Six protons and six neutrons in the 0f7/2 shell with a delta force: bounds on the lowest I = 3, T = 0 level

Six protons and six neutrons occupy one j = 7/2 orbit, a finite basis of 16 states, as in the simplest model of ⁵²Fe on a ⁴⁰Ca core. In MeV,
H = −2 n₀ − 2.1 n₁ − 0.48 n₂ − 0.99 n₃ − 0.23 n₄ − 0.94 n₅ − 0.12 n₆ − 1.63 n₇,
where n_J counts the pairs of angular momentum J = 0, …, 7 (isospin 1 for even J, 0 for odd). The pair energies are those of an attractive contact force whose spin-triplet strength is 2 times its singlet strength, scaled and rounded. Bound E, the lowest of the two levels with total spin I = 3 and isospin T = 0.

Bounds are rounded outwards (lower ones down, upper ones up). Gaps and percentages come from the printed numbers.

⟨H⟩ depends only on the mean n_J ≥ 0, so minimizing it under any conditions that every state obeys bounds E from below. There are 12·11/2 = 66 pairs, so E ≥ 66·(−2.1) = −138.6. Written as a sum over pairs, T² fixes Y = n₀ + n₂ + n₄ + n₆ at T(T + 1)/2 + 3·12·10/8 = 45. Likewise I² fixes X = 2 n₁ + 6 n₂ + 12 n₃ + 20 n₄ + 30 n₅ + 42 n₆ + 56 n₇ at I(I + 1) + 12·10·j(j + 1) = 12 + 1890 = 1902. These sum rules give −91.74, at n₀ = 194/7, n₆ = 121/7 and n₇ = 21.

The square of the rank-k multipole operator (k = 2, …, 7) can't be negative. Recoupled into pairs, it is G_k = 12 + 2 Σ R_k(J) n_J ≥ 0, with R_k(J) = −8(−1)^J{7/2 7/2 J; 7/2 7/2 k} (a 6j symbol). The isovector one (k ≥ 1) is G′_k = 36 + 2 (Σ_(J even) − 3 Σ_(J odd)) R_k(J) n_J ≥ 0. The four holes form pairs too. In a channel of w = 2J + 1 (singlet) or 3(2J + 1) (triplet) states, reordering the operators counts h_J = n_J + w(1 − 2·12/16) ≥ 0 of them, so n₀ ≥ 3/2, n₁ ≥ 3/2, n₂ ≥ 15/2, n₃ ≥ 7/2, n₄ ≥ 27/2, n₅ ≥ 11/2, n₆ ≥ 39/2 and n₇ ≥ 15/2. The SO(5) quasi-spin Casimir gives n₀ = [(12 − v)(10 − v)/4 + t(t + 1)]/8 at seniority v and reduced isospin t. State counting allows (v, t) = (4, 0), so n₀ = 3/2.

Of these 22 inequalities the minimum violates 14. Each step imposes the violated one that raises the bound most. Only the closest runners-up are named.
1. Imposing n₀ ≤ 3/2 gives E ≥ −53.46, at n₀ = 3/2, n₂ = 367/12, n₆ = 155/12 and n₇ = 21. In its place, G₅ (which was −47) would give −70.70, G₇ (which was −44) would give −71.18 and G′₃ (which was −64) would give −71.76.
2. Imposing n₅ ≥ 11/2 gives E ≥ −48.24, at n₀ = 3/2, n₂ = 479/18, n₅ = 11/2, n₆ = 152/9 and n₇ = 31/2. In its place, n₃ ≥ 7/2 would give −49.68, G₆ (which was −6.0) would give −51.50 and n₄ ≥ 27/2 would give −51.98.
3. Imposing n₃ ≥ 7/2 gives E ≥ −44.46, at n₀ = 3/2, n₂ = 67/3, n₃ = 7/2, n₅ = 11/2, n₆ = 127/6 and n₇ = 12. In its place, n₄ ≥ 27/2 would give −46.75.
4. Imposing n₄ ≥ 27/2 gives E ≥ −42.97, at n₀ = 3/2, n₂ = 169/12, n₃ = 7/2, n₄ = 27/2, n₅ = 11/2, n₆ = 191/12 and n₇ = 12. In its place, G₄ (which was −10) would give −43.20.
5. Imposing n₆ ≥ 39/2 gives E ≥ −42.81, at n₀ = 3/2, n₁ = 43/18, n₂ = 21/2, n₃ = 7/2, n₄ = 27/2, n₅ = 11/2, n₆ = 39/2 and n₇ = 173/18. In its place, G′₁ (which was −30) would give −42.82.
Now all 22 hold. The linear program's multipliers give a certificate, in which no term after the first is negative in this sector. Using Σ n_J = 66,
H = −15409/360 + (1321/900) (3/2 − n₀) + (1237/1350) h₅ + (1381/1350) h₃ + (173/1350) h₄ + (7/150) h₆ + (214/135) (Y − 45) + (47/5400) (X − 1902) ≥ −15409/360.
Leaving out one group at a time, the linear program falls to −45.91 without seniority and to −44.37 without the hole pairs, and can spare the G′_k, the even-rank G_k or the odd-rank G_k.

Trial states in this sector bound E from above. One of greatest G₂, with n_J ≈ 1.50, 2.04, 8.70, 4.08, 15.00, 6.46, 19.80, 8.42, gives E ≤ −41.12. The best I = 3, T = 0 vector in 56 determinants (50 ms), with n_J ≈ 1.50, 2.14, 8.54, 4.15, 15.00, 6.36, 19.96, 8.35, gives E ≤ −41.14. The best vector's excess of 1.67 MeV over −42.81 comes from the certificate's terms (multiplier times value in the unrounded state), led by (1237/1350)·0.855 for h₅ (47%), (1381/1350)·0.649 for h₃ (40%) and (173/1350)·1.50 for h₄ (12%).

For O of the form a†a†a† (T1) or a†a†a (T2), the three-body terms of O†O + OO† ≥ 0 cancel, which leaves 37 matrix conditions on the n_J, of size ≤ 8. Step 5 violates five, above all T2 at rank 9/2 and isospin 1/2. That one implies 36 n₀ + 34 n₁ − 41 n₂ + 152 n₃ − 15 n₄ + 60 n₅ + 10 n₆ − 60 n₇ ≥ 0, where step 5 has −17, and this cut alone gives −42.80. With all 37, a minimum (uncertified) has n_J ≈ 1.50, 2.62, 9.88, 3.65, 13.50, 5.63, 20.12, 9.11.
conditions | E ≥ | gap | time
sum rules | −91.74 | 2556% | <1 ms
linear program | −42.81 | 84% | 2 ms
+ T1 | −42.81 | 84% | 20 ms
+ T2 | −42.51 | 69% | 40 ms
Gaps to the upper bound are shares of the 1.98 MeV spread of the pair energies. So −42.51 ≤ E ≤ −41.14 MeV, with the lower bound from the T2 row, whose own certificate isn't printed.

Nearby spins have these numbers of levels, two lower bounds and upper bound.
I | levels | linear program | + T1, T2 | E ≤
0 | 3 | −45.81 | −45.35 | −45.24
2 | 4 | −44.69 | −44.68 | −44.11
3 | 2 | −42.81 | −42.51 | −41.14
4 | 5 | −44.57 | −44.53 | −43.29
5 | 2 | −42.65 | −42.39 | −41.14
6 | 5 | −44.35 | −44.21 | −42.90
7 | 2 | −42.39 | −42.22 | −41.14
8 | 3 | −42.24 | −42.10 | −41.45
The lowest T = 0 level lies at or below −45.24. Run on all 11 possible spins, listed or not, the linear program proves that it has I = 0, the least bound among the rest being −44.69 at I = 2.